LiBe⁶⁺ at a bond length of 6, lowest π state: a moment bootstrap for the energy, and which identities to add

An electron moves around two fixed nuclei on the z axis: A, of charge 4, at z = −3, and B, of charge 3, at z = 3. Its distances are a from A and b from B. E is the lowest level with angular momentum 1 about the z axis. In atomic units, without the constant Coulomb energy between A and B,
  H = −∇²/2 + V, with V = −4/a − 3/b.
A large variational calculation gives E ≈ −2.49685 (computed), and the continuum for this symmetry starts at 0. The task is to prove a lower bound without a basis set.

Use the prolate spheroidal coordinates λ = (a + b)/6 and μ = (a − b)/6, and let p = λ² − μ², so that λ ≥ 1, −1 ≤ μ ≤ 1 and V = μ/(3p) − 7λ/(3p). The lowest state is unique and has no nodes beyond those that its symmetry forces, so it is χ times a function of λ and μ, where χ = x + iy. As ∇²χ = 0, ∇²(χf) = χΔf, where Δf = ∇²f + 2∇χ·∇f/χ. Then
  |∇λ|² = (λ² − 1)/(9p), |∇μ|² = (1 − μ²)/(9p), ∇λ·∇μ = 0, Δλ = 4λ/(9p), Δμ = −4μ/(9p).

Let ψ be the lowest state, ⟨X⟩ the mean of X with weight |ψ|², and g = ∇ ln(ψ/χ). For any function f, ⟨f(H − E)⟩ = 0, which after integrating by parts reads
  ⟨f|g|²/2 + f(V − E) − Δf/4⟩ = 0.
For any vector field Y, integrating by parts gives
  ⟨Y·g + div Y/2⟩ = 0,
where div includes the weight |χ|², so that div(h∇v) = ∇h·∇v + hΔv. Here Y and ∇f must stay bounded near the charges, have no jumps, and grow at most like a power, so that no boundary term is left. The bootstrap keeps a few of these identities, forgets that they come from a wave function, and allows any probability distribution of the configuration and of g that satisfies them. The bound is the lowest energy of any allowed distribution. An identity that this distribution already satisfies can't improve it alone. One that it violates may not either, if other distributions tie with it. To prove a bound, add the identities with multipliers, so that f and Y become sums. Completing the square in g gives
  ⟨f(V − E) − Δf/4 + div Y/2 − |Y|²/(2f)⟩ ≤ 0, provided that f ≥ 0.
So if the function in these brackets is nowhere negative with E₀ in place of E, then (E − E₀)⟨f⟩ ≥ 0, and E ≥ E₀. “Proved” means that this was verified rigorously for all configurations by Bernstein subdivision. Proved bounds are rounded down, and the gaps and their percentages come from the bounds and E as printed. Limits are for ε → 0⁺, and a vanishing probability can still add to a mean that is large there. The distributions are rounded, so they meet even the kept identities only to within about 3% of their terms.

Each round scans a list of 29 simple identities for single additions, taking each f with its matching Y. It also looks for groups, by adding all the identities up to some degree and, if they gain, dropping the least useful in turn. It sets aside additions that gain too little, are numerically doubtful, or would bring more than 6 new identities or 17 in all. Of the rest it keeps the one with the largest estimate of ln(old gap/new gap)/(n + 1), even if another has a better bound. Here n is the number of identities added, and the gap is to the computed E. Any other additions shown are picked afterwards, and only if their bounds are worse and don't nearly tie. The tests on the distributions also come afterwards, and play no part in the choice.

Start with (1) and (2):
  (1) f = 1: ⟨|g|²⟩/2 + ⟨μ/p⟩/3 − 7⟨λ/p⟩/3 − E = 0.
  (2) Y = ∇λ: ⟨∇λ·g⟩ + 2⟨λ/p⟩/9 = 0.
With f = 1 and Y = 12∇λ, E ≥ −8 is proved, which leaves a gap of 5.5 to the computed E.
The allowed distribution with the lowest energy is about this one (computed), which no wave function has:
  probability 1 at λ = 1/ε + 1, μ = 0 (far away, in the midplane), with g = −12∇λ
  probability 12ε at λ = 1, μ = ε − 1 (at A), with g = −12∇λ

Round 1. Some of the candidate identities, tested on this distribution with E = −8:
  (3) f = λ: ⟨λ|g|²⟩/2 − ⟨λ/p⟩/9 − 7⟨λ²/p⟩/3 + ⟨λμ/p⟩/3 − E⟨λ⟩ = 0.
    Here the left side tends to +∞.
  (4) Y = λ∇λ: ⟨λ∇λ·g⟩ + 5⟨λ²/p⟩/18 − ⟨1/p⟩/18 = 0.
    Here the left side tends to −∞.
  (5) Y = μ∇μ: ⟨μ∇μ·g⟩ + ⟨1/p⟩/18 − 5⟨μ²/p⟩/18 = 0.
    Here the left side is 0 + 0.33 − 1.67 ≈ −1.34.
Adding identities to those kept so far would give (computed):
  (3) and (4): E ≥ −7.8
  (5): E ≥ −2.7
Keep (5). With f = 1 and Y = 6.4∇λ − 6.5μ∇μ, E ≥ −2.656 is proved, which leaves a gap of 0.16.
The allowed distribution with the lowest energy is about this one (computed), which no wave function has:
  probability 1 at λ = 1.169, μ = −0.85 (0.96 from A), with g = −6.4∇λ − 5.53∇μ

Round 2. Some of the candidate identities, tested on this distribution with E = −2.656:
  (6) Y = μ³∇μ: ⟨μ³∇μ·g⟩ + ⟨μ²/p⟩/6 − 7⟨μ⁴/p⟩/18 = 0.
    Here the left side is 0.163 + 0.187 − 0.315 ≈ 0.035.
  (7) Y = ∇μ: ⟨∇μ·g⟩ − 2⟨μ/p⟩/9 = 0.
    Here the left side is −0.265 + 0.293 ≈ 0.028.
  (3) as above.
    Here the left side is 2.37 − 0.20 − 4.95 − 0.51 + 3.10 ≈ −0.19.
  (4) as above.
    Here the left side is −0.473 + 0.589 − 0.086 ≈ 0.030.
  (8) f = μ: ⟨μ|g|²⟩/2 + ⟨μ/p⟩/9 − 7⟨λμ/p⟩/3 + ⟨μ²/p⟩/3 − E⟨μ⟩ = 0.
    Here the left side is −1.72 − 0.15 + 3.60 + 0.37 − 2.26 ≈ −0.16.
  (9) Y = μ∇λ: ⟨μ∇λ·g⟩ + 2⟨λμ/p⟩/9 = 0.
    Here the left side is 0.344 − 0.343 ≈ 0.001.
Adding identities to those kept so far would give (computed):
  (6): E ≥ −2.554
  (7): E ≥ −2.604
  (3) and (4): E ≥ −2.651
  (8) and (9): E ≥ −2.620
  (9): no gain (meaning under about 1% of what is left to gain)
Keep (6). With f = 1 and Y = 6.2∇λ + (3.3μ³ − 9.14μ)∇μ, E ≥ −2.555 is proved, which leaves a gap of 0.058.
The allowed distribution with the lowest energy is about this one (computed), which no wave function has:
  probability 0.87 at λ = 1.175, μ = −0.79 (1.2 from A), with g = −6.2∇λ − 5.59∇μ
  probability 0.13 at λ = 1.17, μ = −1 (on the axis, 0.51 from A), with g = −6.2∇λ − 5.84∇μ

Round 3. Some of the candidate identities, tested on this distribution with E = −2.555:
  (10) f = λμ: ⟨λμ|g|²⟩/2 + ⟨λμ²/p⟩/3 − 7⟨λ²μ/p⟩/3 − E⟨λμ⟩ = 0.
    Here the left side is −1.89 + 0.42 + 4.05 − 2.45 ≈ 0.13.
  (11) Y = λμ∇λ: ⟨λμ∇λ·g⟩ + 5⟨λ²μ/p⟩/18 − ⟨μ/p⟩/18 = 0.
    Here the left side is 0.385 − 0.482 + 0.070 ≈ −0.027.
  (7) as above.
    Here the left side is −0.268 + 0.280 ≈ 0.012.
  (9) as above.
    Here the left side is 0.328 − 0.329 ≈ −0.001.
  (12) Y = λ∇μ: ⟨λ∇μ·g⟩ − 2⟨λμ/p⟩/9 = 0.
    Here the left side is −0.315 + 0.329 ≈ 0.014.
  (8) as above.
    Here the left side is −1.61 − 0.14 + 3.45 + 0.36 − 2.09 ≈ −0.03.
  (3) as above.
    Here the left side is 2.30 − 0.20 − 4.83 − 0.49 + 3.00 ≈ −0.22.
  (4) as above.
    Here the left side is −0.459 + 0.575 − 0.083 ≈ 0.033.
Adding identities to those kept so far would give (computed):
  (10) and (11): no gain
  (12): E ≥ −2.552
  (7), (8) and (9): E ≥ −2.511
  (7): E ≥ −2.540
  (3) and (4): no gain
Keep (7), (8) and (9). Leaving one of them out would give, for example (computed):
  (7) and (9) alone: E ≥ −2.540
  (7) and (8) alone: E ≥ −2.540
With f = 1 − 0.8μ and Y = (6.15 − 4.9μ)∇λ + (4.03 − 6.64μ + 0.43μ³)∇μ, E ≥ −2.5113 is proved, which leaves a gap of 0.014.
The allowed distribution with the lowest energy is about this one (computed), which no wave function has:
  probability 0.825 at λ = 1.176, μ = −0.78 (1.2 from A), with g = −6.14∇λ − 5.55∇μ
  probability 0.13 at λ = 1.176, μ = −1 (on the axis, 0.53 from A), with g = −6.14∇λ − 5.69∇μ
  probability 0.045 at λ = 1.176, μ = 0.84 (1.0 from B), with g = −6.2∇λ + 3.94∇μ

Round 4. Some of the candidate identities, tested on this distribution with E = −2.5113:
  (13) f = λ²: ⟨λ²|g|²⟩/2 + ⟨1/p⟩/18 − 5⟨λ²/p⟩/18 − 7⟨λ³/p⟩/3 + ⟨λ²μ/p⟩/3 − E⟨λ²⟩ = 0.
    Here the left side is 2.64 + 0.08 − 0.57 − 5.58 − 0.51 + 3.47 ≈ −0.47.
  (14) Y = λ²∇λ: ⟨λ²∇λ·g⟩ + ⟨λ³/p⟩/3 − ⟨λ/p⟩/9 = 0.
    Here the left side is −0.532 + 0.797 − 0.192 ≈ 0.073.
  (15) Y = μ²∇μ: ⟨μ²∇μ·g⟩ + ⟨μ/p⟩/9 − ⟨μ³/p⟩/3 = 0.
    Here the left side is −0.150 − 0.124 + 0.269 ≈ −0.005.
  (3) as above.
    Here the left side is 2.25 − 0.19 − 4.75 − 0.44 + 2.95 ≈ −0.18.
  (4) as above.
    Here the left side is −0.452 + 0.565 − 0.082 ≈ 0.031.
Adding identities to those kept so far would give (computed):
  (13) and (14): no gain
  (15): E ≥ −2.5064
  (3) and (4): E ≥ −2.5106
Keep (15). With f = 1 − 0.05μ and Y = (6.15 − 0.3μ)∇λ + (4.5 − 3.64μ − 3μ² − 1.05μ³)∇μ, E ≥ −2.5067 is proved, which leaves a gap of 0.0099.
The allowed distribution with the lowest energy is about this one (computed), which no wave function has:
  probability 0.62 at λ = 1.176, μ = −0.9 (0.83 from A), with g = −6.14∇λ − 5.85∇μ
  probability 0.38 at λ = 1.176, μ = −0.64 (1.6 from A), with g = −6.15∇λ − 5.69∇μ

Round 5. Some of the candidate identities, tested on this distribution with E = −2.5067:
  (13) as above.
    Here the left side is 2.75 + 0.08 − 0.57 − 5.59 − 0.56 + 3.47 ≈ −0.42.
  (14) as above.
    Here the left side is −0.532 + 0.798 − 0.192 ≈ 0.074.
  (16) f = λμ²: ⟨λμ²|g|²⟩/2 − ⟨λ/p⟩/18 + ⟨λμ²/p⟩/6 − 7⟨λ²μ²/p⟩/3 + ⟨λμ³/p⟩/3 − E⟨λμ²⟩ = 0.
    Here the left side is 1.55 − 0.10 + 0.20 − 3.34 − 0.35 + 1.94 ≈ −0.10.
  (17) Y = λμ²∇λ: ⟨λμ²∇λ·g⟩ + 5⟨λ²μ²/p⟩/18 − ⟨μ²/p⟩/18 = 0.
    Here the left side is −0.319 + 0.398 − 0.058 ≈ 0.021.
  (3) as above.
    Here the left side is 2.34 − 0.19 − 4.75 − 0.48 + 2.95 ≈ −0.13.
  (4) as above.
    Here the left side is −0.453 + 0.566 − 0.082 ≈ 0.031.
  (12) as above.
    Here the left side is −0.329 + 0.320 ≈ −0.009.
  (10) as above.
    Here the left side is −1.88 + 0.41 + 3.95 − 2.36 ≈ 0.12.
  (11) as above.
    Here the left side is 0.376 − 0.470 + 0.068 ≈ −0.026.
Adding identities to those kept so far would give (computed):
  (13) and (14): no gain
  (16) and (17): E ≥ −2.5059
  (3), (4) and (12): E ≥ −2.4998
  (10) and (11): no gain
Keep (3), (4) and (12). Leaving one of them out would give, for example (computed):
  (3) and (4) alone: E ≥ −2.5060
  (3) and (12) alone: no gain
With f = 1 + 1.551λ − 0.52μ and Y = (5.228 + 10.4λ − 4μ)∇λ + (1 + 10λ − 11.592μ − 7.6μ² − 2.77μ³)∇μ, E ≥ −2.4999 is proved, which leaves a gap of 0.0031.
The allowed distribution with the lowest energy is about this one (computed), which no wave function has:
  probability 0.581 at λ = 1.156, μ = −0.9 (0.77 from A), with g = −6.39∇λ − 5.78∇μ
  probability 0.39 at λ = 1.172, μ = −0.64 (1.6 from A), with g = −6.34∇λ − 5.63∇μ
  probability 0.029 at λ = 2.6, μ = −1 (on the axis, 4.8 from A), with g = −6.53∇λ − 6.08∇μ
  probability 0.0051ε at λ = 1/ε + 1, μ = 0 (far away, in the midplane), with g = −6.71∇λ − 6.45∇μ

Round 6. Some of the candidate identities, tested on this distribution with E = −2.4999:
  (18) f = μ²: ⟨μ²|g|²⟩/2 − ⟨1/p⟩/18 + 5⟨μ²/p⟩/18 − 7⟨λμ²/p⟩/3 + ⟨μ³/p⟩/3 − E⟨μ²⟩ = 0.
    Here the left side is 1.38 − 0.08 + 0.30 − 2.90 − 0.31 + 1.65 ≈ 0.04.
  (19) Y = μ²∇λ: ⟨μ²∇λ·g⟩ + 2⟨λμ²/p⟩/9 = 0.
    Here the left side is −0.278 + 0.276 ≈ −0.002.
  (10) as above.
    Here the left side is −2.03 + 0.41 + 4.01 − 2.43 ≈ −0.04.
  (11) as above.
    Here the left side is 0.409 − 0.477 + 0.070 ≈ 0.002.
  (13) as above.
    Here the left side tends to +∞.
  (14) as above.
    Here the left side tends to −∞.
  (20) Y = λ²μ∇μ: ⟨λ²μ∇μ·g⟩ + ⟨λ²/p⟩/18 − 5⟨λ²μ²/p⟩/18 = 0.
    Here the left side is 0.293 + 0.115 − 0.405 ≈ 0.003.
Adding identities to those kept so far would give (computed):
  (18) and (19): E ≥ −2.49932
  (10) and (11): E ≥ −2.49972
  (19): E ≥ −2.49950
  (13) and (14): E ≥ −2.49774
  (20): E ≥ −2.49961
Keep (13) and (14). Leaving one of them out would give, for example (computed):
  (13) alone: E ≥ −2.49786
With f = 1 − 0.026λ − 0.1825μ + 0.0112λ² and Y = (5.5549 + 0.5λ − 1.14μ − 0.075λ²)∇λ + (4.44 + 0.03λ − 3.9338μ − 2.5μ² − 0.9μ³)∇μ, E ≥ −2.49777 is proved, which leaves a gap of 0.00092.
The allowed distribution with the lowest energy is left out, because once rounded it would make an addition that gains look useless.

Round 7. Some of the candidate identities:
  (21) Y = λ²∇μ: ⟨λ²∇μ·g⟩ − 2⟨λ²μ/p⟩/9 = 0.
Adding identities to those kept so far would give (computed):
  (11): E ≥ −2.49773
  (18) and (19): E ≥ −2.49739
  (21): E ≥ −2.49772
Keep (18) and (19). Leaving one of them out would give, for example (computed):
  (18) alone: E ≥ −2.49773
  (19) alone: E ≥ −2.49772
With f = 1 − 0.008λ − 0.3476μ + 0.012λ² − 0.2μ² and Y = (5.594 + 0.617λ − 2.17μ − 0.07λ² − 1.3μ²)∇λ + (4.59 + 0.03λ − 4.6486μ − 3.04μ² − 0.617μ³)∇μ, E ≥ −2.49741 is proved, which leaves a gap of 0.00056.
One more round was tried, but did not end in a better proved bound.

With 15 identities, the gap is 0.010% of the first one, and 0.022% of the binding energy.